A sum of squares for the transverse-field Ising model on a graph of five sites and six bonds

Each site has a spin ½ with Pauli matrices X, Y, Z, and a string is a product of these. Enclose the lowest eigenvalue E₀ of
  (a) H = 3Z₁Z₂ + 3Z₁Z₃ − 2Z₂Z₃ + 3Z₂Z₄ + 3Z₃Z₄ − 3Z₃Z₅ − X₁ − 2X₂ − X₃ − X₄ − 2X₅
  (b) H = Z₁Z₂ − Z₁Z₃ − 3Z₂Z₃ + Z₂Z₄ − Z₃Z₄ − Z₃Z₅ − X₁ − 4X₂ − X₃ − X₄ − 4X₅

Bounds are rounded outwards (lower ones down, upper ones up). Unless stated otherwise, percentages come from the rounded numbers as printed.

(a) Giving each term its own lowest eigenvalue, E₀ ≥ −24. The aim is to write the energy as a constant plus squares A†A, whose means cannot be negative. H is unchanged by the site permutation (1 4). Average the ground state over the group that this generates, and write ≃ between operators that then have equal means. Then H ≃ 6Z₁Z₂ + 6Z₁Z₃ − 2Z₂Z₃ − 3Z₃Z₅ − 2X₁ − 2X₂ − X₃ − 2X₅. In A†A, two strings with real coefficients leave a cross term only if they commute, and a relative factor i reverses that. Take
  A₁ = 6 − 2Z₁Z₂ + 8Z₁Z₃ − 2iY₁Z₃ − iZ₁Y₃
    A₁†A₁ = 109 − 24Z₁Z₂ + 96Z₁Z₃ − 32Z₂Z₃ + 8X₁Z₂Z₃ − 32X₁ − 16X₃ + 4X₁X₃
  A₂ = 8 + 3Z₁Z₂ + 4Z₂Z₄ − 2X₂ − 2iZ₁Y₃ + 2iY₃Z₄ − iZ₃Y₄
    A₂†A₂ = 102 + 48Z₁Z₂ + 64Z₂Z₄ − 32X₂ + 16Z₁Z₄ − 8Z₂Z₃X₄ − 4X₃X₄ ≃ 102 + 112Z₁Z₂ − 32X₂ + 16Z₁Z₄ − 8X₁Z₂Z₃ − 4X₁X₃
  A₃ = 2 − 4X₅ − 3iZ₃Y₅
    A₃†A₃ = 29 − 16X₅ − 24Z₃Z₅
Let W = A₁†A₁ + A₂†A₂ + 2A₃†A₃, and compare it with the energy term by term:
operator | coefficient in W | in 16H
Z₁Z₂ | −24 + 112 = 88 | 96
Z₁Z₃ | 96 | 96
Z₂Z₃ | −32 | −32
Z₃Z₅ | 2·(−24) = −48 | −48
X₁ | −32 | −32
X₂ | −32 | −32
X₃ | −16 | −16
X₅ | 2·(−16) = −32 | −32
X₁Z₂Z₃ | 8 − 8 = 0 | 0
X₁X₃ | 4 − 4 = 0 | 0
Z₁Z₄ | 16 | 0
1 | 109 + 102 + 2·29 = 269 | 0
So 16H ≃ W − 269 + 8Z₁Z₂ − 16Z₁Z₄. As ⟨W⟩ ≥ 0 and no string's mean exceeds 1 in size, E₀ ≥ (−269 − 8 − 16)/16 = −293/16 = −18.3125.

For an upper bound, take these blocks side by side (unnormalized, with Z = 1 on ↑):
  |↑↑⟩ + 7|↓↑⟩ + |↓↓⟩ on sites 1 and 2, with ⟨X₁⟩ = ⟨X₂⟩ = 14/51, ⟨Z₁⟩ = −49/51, ⟨Z₂⟩ = 49/51, ⟨Z₁Z₂⟩ = −47/51
  3|↑↓↑⟩ + |↑↓↓⟩ on sites 3, 4 and 5, with ⟨X₃⟩ = ⟨X₄⟩ = 0, ⟨Z₃⟩ = 1, ⟨Z₄⟩ = ⟨Z₃Z₄⟩ = −1, ⟨X₅⟩ = 3/5, ⟨Z₃Z₅⟩ = 4/5
A term's mean is the product of its parts' means in the blocks. This gives ⟨H⟩ = 3·(−47/51) + 3·(−49/51) − 2·(49/51) + 3·(49/51)·(−1) + 3·(−1) − 3·(4/5) − 14/51 − 2·(14/51) − 2·(3/5) = −4558/255 ≤ −17.8745.

Hence −18.3125 ≤ E₀ ≤ −17.8745, a gap of 2.5% of the trial energy's depth below the spectrum's mean (at 0). Numerically (uncertified) E₀ ≈ −18.0792, so the lower bound has 53% of the slack. Of the unrounded lower bound's slack in the ground state, in shares rounded to add up, the squares in turn hold 34%, 30%, 13%, and the leftover terms 23%.

(b) Term by term, E₀ ≥ −19. Average as before. Then H ≃ 2Z₁Z₂ − 2Z₁Z₃ − 3Z₂Z₃ − Z₃Z₅ − 2X₁ − 4X₂ − X₃ − 4X₅. Take
  A₁ = 10Z₂Z₃ − 4X₁ − 8iY₂Z₃ + iY₃Z₄
    A₁†A₁ = 181 − 80X₁Z₂Z₃ − 160X₂ + 20Z₂X₃Z₄ ≃ 181 − 80X₁Z₂Z₃ − 160X₂ + 20Z₁Z₂X₃
  A₂ = 6 − 2Z₂Z₃ + 5Z₂Z₄ − 5Z₃Z₄ − 4X₃ − 2iZ₂Y₃ − 5iZ₂Y₄ + 3iZ₃Y₄
    A₂†A₂ = 144 − 120Z₂Z₃ + 80Z₂Z₄ − 80Z₃Z₄ − 40X₃ − 20Z₂X₃Z₄ − 80X₄ + 80Z₂Z₃X₄ − 4Y₃Y₄ ≃ 144 − 120Z₂Z₃ + 80Z₁Z₂ − 80Z₁Z₃ − 40X₃ − 20Z₁Z₂X₃ − 80X₁ + 80X₁Z₂Z₃ − 4Y₁Y₃
  A₃ = Z₃ − 4Z₅ + 4iY₅
    A₃†A₃ = 33 − 8Z₃Z₅ − 32X₅
Let W = A₁†A₁ + A₂†A₂ + 5A₃†A₃:
operator | in W | in 40H
Z₁Z₂ | 80 | 80
Z₁Z₃ | −80 | −80
Z₂Z₃ | −120 | −120
Z₃Z₅ | 5·(−8) = −40 | −40
X₁ | −80 | −80
X₂ | −160 | −160
X₃ | −40 | −40
X₅ | 5·(−32) = −160 | −160
X₁Z₂Z₃ | −80 + 80 = 0 | 0
Z₁Z₂X₃ | 20 − 20 = 0 | 0
Y₁Y₃ | −4 | 0
1 | 181 + 144 + 5·33 = 490 | 0
So 40H ≃ W − 490 + 4Y₁Y₃. Thus E₀ ≥ (−490 − 4)/40 = −12.35.

For an upper bound, start from the state with X₁ = X₂ = X₃ = X₄ = X₅ = 1. With c = cos θ and s = sin θ, U = exp(iθG/2) has U†PU = cP + i·sPG if P anticommutes with G. Apply U in turn for
  G = Y₂Z₃, c₁ = 15/17, s₁ = 8/17
  G = Y₃Z₄, c₂ = 24/25, s₂ = 7/25
  G = Z₁Y₃, c₃ = 24/25, s₃ = 7/25
Only products of the fixed strings have nonzero means in the starting state, so ⟨Z₁Z₂⟩ = ⟨Z₂Z₄⟩ = ⟨Z₃Z₅⟩ = 0, ⟨Z₁Z₃⟩ = c₁c₂s₃ = 504/2125, ⟨Z₂Z₃⟩ = s₁c₂c₃ = 4608/10625, ⟨Z₃Z₄⟩ = c₁s₂c₃ = 504/2125, ⟨X₁⟩ = c₃ = 24/25, ⟨X₂⟩ = c₁ = 15/17, ⟨X₃⟩ = c₁c₂c₃ = 1728/2125, ⟨X₄⟩ = c₂ = 24/25, ⟨X₅⟩ = 1. This gives ⟨H⟩ = −504/2125 − 3·(4608/10625) − 504/2125 − 24/25 − 4·(15/17) − 1728/2125 − 24/25 − 4 ≤ −12.0380.

Hence −12.35 ≤ E₀ ≤ −12.0380, a gap of 2.6% of the trial energy's depth below the spectrum's mean (at 0). Numerically E₀ ≈ −12.1785, so the lower bound has 55% of the slack. The squares hold 16%, 37%, 3%, and the leftover terms 44%.